Sharing the kinetic energy among the terms of the potential 10r + r^(3/2) + r⁴

In the continuum in three dimensions, H = −∇² + V(r) (ħ = 1, mass ½), with V(r) = 10r + r^(3/2) + r⁴. Bound the lowest level E for ℓ = 0, ℓ = 4 and ℓ = 6 by splitting H into three one-term problems. Errors, in brackets, are relative to the kinetic energy.

Bounds are rounded outwards (lower ones down, upper ones up), and the scaled levels ε are rounded down. Errors come from the printed numbers.

Give each term a share x of T = −∇². The lowest level of a sum is at least the sum of the lowest levels, which by scaling are 10^(2/3) x^(1/3) ε for 10r, x^(3/7) ε for r^(3/2) and x^(2/3) ε for r⁴. Each ε is the level for coefficients of unit size. It depends on λ, where the centrifugal term is (λ² − ¼)/r². Validated node counts bound ε from below. The best shares make ⟨T⟩ equal in the pieces' own ground states. Next, λ²/r² can have its own shares y, so that a piece's kinetic part is proportional to x(−d²/dr² − 1/(4r²)) + yλ²/r², and its own λ is λ√(y/x). The best y make the pieces agree on ⟨1/r²⟩ too. Moments are uncertified, as is a piece's slack, which is its energy in the true state minus its lowest level. Errors are measured from the middle of the true level's interval.

For ℓ = 0, λ = 0.5, and the true level has 11.984158 < E < 11.984159, ⟨T⟩ ≈ 4.51 and ⟨1/r²⟩ ≈ 6.27. With ε = 2.3381, 2.70809 and 3.79967, equal shares give 7.525 + 1.691 + 1.827, or E ≥ 11.04 (21%), and ⟨T⟩ ≈ 7.52, 2.17 and 3.65. Shares 0.725, 0.094 and 0.181 give 9.7494 + 0.9830 + 1.2158, or E ≥ 11.948 (0.80%), with ⟨T⟩ ≈ 4.48, 4.48 and 4.48, and ⟨1/r²⟩ ≈ 6.47, 6.20 and 5.40. With both kinds of share:
term | x | y | own λ | ε | level | ⟨1/r²⟩ | share of slack
10r | 0.695 | 0.7723 | 0.52707 | 2.36846 | 9.7378 | 6.27 | 29%
r^(3/2) | 0.095 | 0.0917 | 0.49124 | 2.69403 | 0.9824 | 6.27 | 1%
r⁴ | 0.21 | 0.136 | 0.40237 | 3.50386 | 1.2379 | 6.28 | 70%
This sums to E ≥ 11.958 (0.58%), so y removes 28% of the error. The radial function exp(−½(r/b)²) has ⟨H⟩ ≈ 1.5/b² + 11.2838b + 1.27846b^(3/2) + 3.75b⁴. At b = 0.577 that is 4.50547 + 6.51075 + 0.56034 + 0.41566, so E ≤ 11.9923 (0.18%). The radial function exp(−½(r/b)^1.9) has ⟨H⟩ ≈ 1.3713882/b² + 11.7710095b + 1.365545b^(3/2) + 4.59393b⁴. At b = 0.551 that is 4.517074 + 6.485826 + 0.558513 + 0.423439, so E ≤ 11.98486 (0.016%).

For ℓ = 4, λ = 4.5, and the true level has 35.23772 < E < 35.23773, ⟨T⟩ ≈ 16.1 and ⟨1/r²⟩ ≈ 0.646. With ε = 5.79442, 8.45069 and 19.3012, equal shares give 18.65 + 5.28 + 9.28, or E ≥ 33.2 (13%), and ⟨T⟩ ≈ 18.6, 6.79 and 18.6. Shares 0.416, 0.0735 and 0.5105 give 20.0774 + 2.7607 + 12.3286, or E ≥ 35.166 (0.45%), with ⟨T⟩ ≈ 16.1, 16.1 and 16.1, and ⟨1/r²⟩ ≈ 0.666, 0.658 and 0.628. With both kinds of share:
term | x | y | own λ | ε | level | ⟨1/r²⟩
10r | 0.31 | 0.441 | 5.3672 | 6.40249 | 20.1127 | 0.646
r^(3/2) | 0.061 | 0.0762 | 5.0295 | 9.15119 | 2.7600 | 0.646
r⁴ | 0.629 | 0.4828 | 3.9425 | 16.8262 | 12.3525 | 0.646
This sums to E ≥ 35.225 (0.079%), so y removes 82% of the error. The radial function r⁴ exp(−½(r/b)^2.1) has ⟨H⟩ ≈ 6.27762/b² + 21.48439b + 3.20155b^(3/2) + 27.2629b⁴. At b = 0.624 that is 16.12226 + 13.40626 + 1.57811 + 4.13343, so E ≤ 35.2401 (0.015%).

For ℓ = 6, λ = 6.5, and the true level has 47.06428 < E < 47.06429, ⟨T⟩ ≈ 22.8 and ⟨1/r²⟩ ≈ 0.463. With ε = 7.1559, 11.0528 and 28.8151, equal shares give 23.03 + 6.90 + 13.85, or E ≥ 43.7 (15%), and ⟨T⟩ ≈ 23.0, 8.87 and 27.7. Shares 0.338, 0.0639 and 0.5981 give 23.1368 + 3.4005 + 20.4551, or E ≥ 46.992 (0.32%), with ⟨T⟩ ≈ 22.8, 22.8 and 22.8, and ⟨1/r²⟩ ≈ 0.476, 0.472 and 0.455. With both kinds of share:
term | x | y | own λ | ε | level | ⟨1/r²⟩
10r | 0.23 | 0.356 | 8.0868 | 8.14936 | 23.17570 | 0.464
r^(3/2) | 0.05 | 0.0662 | 7.4792 | 12.289 | 3.40355 | 0.463
r⁴ | 0.72 | 0.5778 | 5.8229 | 25.4897 | 20.47637 | 0.463
This sums to E ≥ 47.0556 (0.038%), so y removes 88% of the error. The radial function r⁶ exp(−½(r/b)^2.2) has ⟨H⟩ ≈ 9.8926/b² + 23.49814b + 3.64391b^(3/2) + 36.33434b⁴. At b = 0.658 that is 22.84855 + 15.46178 + 1.94494 + 6.81116, so E ≤ 47.0665 (0.0097%).